Sharing out the kinetic energy in LiH₂⁴⁺ as a bent triatomic

Nuclei 1–3, of charges 1, 3, 1, are fixed in the xy plane with R₁₂ = 1.5, R₂₃ = 1.5 and an angle of 75° at 2, which the x axis bisects. An electron in ℝ³, at distances r₁, r₂, r₃ from them, has H = −½Δ − 1/r₁ − 3/r₂ − 1/r₃ in atomic units. How well do fragments of fewer than 3 nuclei bound its ground energy E from below?

Bounds are rounded outwards (lower ones down, upper ones up). Gaps, and the percentages of them closed, come from the printed bounds.

The point group C₂v makes the sites within {1,3} equivalent. The distances are
site | to 1 | to 2 | to 3
1 | 0 | 1.5 | 1.83
2 | 1.5 | 0 | 1.5

If H is an average of Hamiltonians with charges on fewer sites, E is at least the average of their ground energies, since H's ground state is a trial state for each of these fragments. If each fragment's weight is shared among its images under C₂v, it's enough to match the total charges 2 on {1,3} and 3 on {2}. Single atoms do best with charge 5 each and the weights 2/5 and 3/5, which gives E ≥ −12.5. For more sites, a search with linear programs picks weights, and charges in steps of 0.5. Pairs are certified in spheroidal coordinates.

With nearest-neighbour pairs:
−½Δ − 2/r₁ − 3/r₂ (sites 1.5 apart) ≥ −5.871, weight 1
Its images average to H, so E ≥ −5.871.

With all pairs allowed, the search finds nothing better than −5.871.

All 3 nuclei together, with 16 Sturmian shells each, give −5.858 ≤ E ≤ −5.835 in 1.8 s. Gaps are measured from −5.835.
fragments | site sets tried | lower | gap/(−E) | previous gap closed | added time
atoms | 2 | −12.5 | 114% | – | –
nearest-neighbour pairs | 1 | −5.871 | 0.62% | 99% | 0.1 s
all pairs | 2 | −5.871 | 0.62% | 0% | 50 ms

By weight, the chosen pairs are 1.50 apart, against 1.61 over all 3 pairs. Searching again without one pair and its equivalents takes −5.871 to −8.566 for {1,2}. The pair bound lets each fragment choose its own state, with these uncertified moments:
state | ⟨−½Δ⟩ | ⟨1/r⟩ at 1,3 | ⟨1/r⟩ at 2
{1,2}, charges 2, 3 | 4.37 | 0.721 | 2.93
all 3 | 4.5 | 0.684 | 2.98

The nuclei repel by at least 4.547, so the −5.871 from nearest-neighbour pairs, unlike the atoms' bound, puts this geometry above −4.5, the energy of Li²⁺ and 2 distant bare nuclei.